Barta bounds for the 6hφ level of BHe⁶⁺ at R = 1.5

An electron in ℝ³ has H = −½Δ − 5/r_A − 2/r_B in atomic units, with A and B fixed 1.5 apart. With ξ = (r_A+r_B)/1.5 and η = (r_B−r_A)/1.5, 6hφ is ρ³e^(3iφ)f(ξ)g(η), in cylindrical ρ and φ, where f has no node and g has 2 nodes. We enclose its energy E without any integral.

Bounds are rounded outwards (lower ones down, upper ones up). Gaps come from the printed bounds.

For E = −(8/9)p², 2r_Ar_B(H−E) acts on fg as the sum of
X = −(ξ²−1)∂² − 8ξ∂ + p²(ξ²−1) − 10.5ξ and Y = −(1−η²)∂² + 8η∂ + p²(1−η²) − 4.5η.
X's lowest eigenvalue α and Y's third β grow with p and cancel at 6hφ, so α + β ≥ 0 at some p proves E ≥ −(8/9)p². Barta's inequality, applied between the nodes, keeps them within the ranges of Xf/f and Yg/g for trial functions with the right numbers of nodes. These ratios have poles unless Xf and Yg vanish at the nodes.

From below, take p = 0.876, t = (ξ−1)/(ξ+1) in [0,1), and f = (ξ+1)^(1.9932) e^(−0.876ξ)h(t). Then Xf/f has the term (1.752×5.9932 − 10.5)ξ ≥ 0.0000864, and the rest is −11.4649 − 9.9524t − [t(1−t)²h″ + (4 − 1.5176t − 5.9864t²)h′]/h. Put h = exp(∫v dt) with v = 0.9678. That makes the rest
−15.3361 − 9.4203t + 7.6669t² − 0.9366t³,
whose turning and end values are −15.3361 at t = 0, −18.4950 at 0.71 and −18.0262 at 1. Adding the ξ term's 0.0000864, α ≥ −18.495.
Put g = (η+0.2654)(η−0.3992)exp(∫v dη) with v = ℓ + (η+0.2654)(η−0.3992)(−0.0026), where ℓ ≈ 0.3755 + 0.0485η has the least degree that makes Yg vanish at −0.2654 and 0.3992. Then Yg/g = 0.7674 − 4.5η − 0.7674η² − (1−η²)(0.1900 + 0.0315η + 0.0004η² − 0.0003η³ + (7×10⁻⁶)η⁴) + 8η(0.3758 + 0.0488η − 0.0026η²) − (−17.9281 − 1.5253η − 0.1946η² + 0.0104η³), the last bracket coming from differentiating the factor (η+0.2654)(η−0.3992). That is
18.5055 − (5×10⁻⁵)η + 0.0075η² + 0.0005η³ + 0.0004η⁴ − 0.0003η⁵ + (7×10⁻⁶)η⁶,
whose turning and end values are 18.5131 at η = −1, 18.5055 at 0.003 and 18.5136 at 1. So β ≥ 18.505, α + β ≥ 0.01, and E ≥ −(8/9)(0.876)² ≥ −0.68212. Here and below, coefficients are shown rounded, but each step and value uses the exact ones.

From above, take p = 0.83, and f = (ξ+1)^(2.32) e^(−0.83ξ)h(t). Then Xf/f has the term (1.66×6.32 − 10.5)ξ ≤ −0.0088, and the rest is −13.131 − 12.342t − [t(1−t)²h″ + (4 − 0.68t − 6.64t²)h′]/h. Put h = exp(∫v dt) with v = 1.69. That makes the rest
−19.891 − 14.049t + 16.934t² − 2.856t³,
whose turning and end values are −19.891 at t = 0, −23.050 at 0.47 and −19.863 at 1. Adding the ξ term's −0.0088, α ≤ −19.87.
Put g = (η+0.27)(η−0.4)exp(∫v dη) with v ≈ 0.362 + 0.126η, which makes Yg vanish at −0.27 and 0.4. Then Yg/g = 0.689 − 4.5η − 0.689η² − (1−η²)(0.257 + 0.091η + 0.016η²) + 8η(0.362 + 0.126η) − (−17.648 − 1.480η − 0.505η²)
= 18.080 − 0.218η + 1.068η² + 0.091η³ + 0.016η⁴,
whose turning and end values are 19.290 at η = −1, 18.068 at 0.10 and 19.037 at 1. So β ≤ 19.29, α + β ≤ −0.58, and E ≤ −(8/9)(0.83)² ≤ −0.612.

At p = 0.876, α's floor −18.495 becomes −21.42 without the coefficient 0.9678. At p = 0.876, β's floor 18.505 becomes 15.47 with the node −0.2654 at −0.3154, 10.04 with the node −0.2654 at −0.2154, 9.39 with the node 0.3992 at 0.3492, 14.99 with the node 0.3992 at 0.4492 and 18.491 without the coefficient −0.0026. Without (ξ+1)^(1.9932), Xf/f would fall like −3.492ξ and give no bound.

Tuning p, the nodes and the polynomials in the two exponents, of the listed degrees in t and η, gives these bounds on E. It starts from a fit to the finite-difference results below. The slack is how far the floors lie under α and β at the true p.
degrees | lower | upper | gap/(−E) | slack under α, β | time
0, 2 | −0.741 | −0.449 | 43% | 3, 0.009 | 50 ms
0, 3 | −0.741 | −0.449 | 43% | 3, 2×10⁻⁵ | 60 ms
1, 4 | −0.682 | −0.642 | 5.9% | 0.03, 1×10⁻⁵ | 80 ms
1, 5 | −0.682 | −0.642 | 5.9% | 0.03, <10⁻⁶ | 90 ms
2, 6 | −0.68127 | −0.68055 | 0.11% | 0.006, <10⁻⁶ | 90 ms
3, 8 | −0.68115 | −0.68102 | 0.019% | 0.0002, <10⁻⁶ | 0.1 s
4, 10 | −0.6811373 | −0.6811323 | 0.00073% | 5×10⁻⁵, <10⁻⁶ | 0.2 s

Finite differences, uncertified, give E ≈ −0.681136 and α = −β ≈ −18.51, with g vanishing at η ≈ −0.265 and 0.399.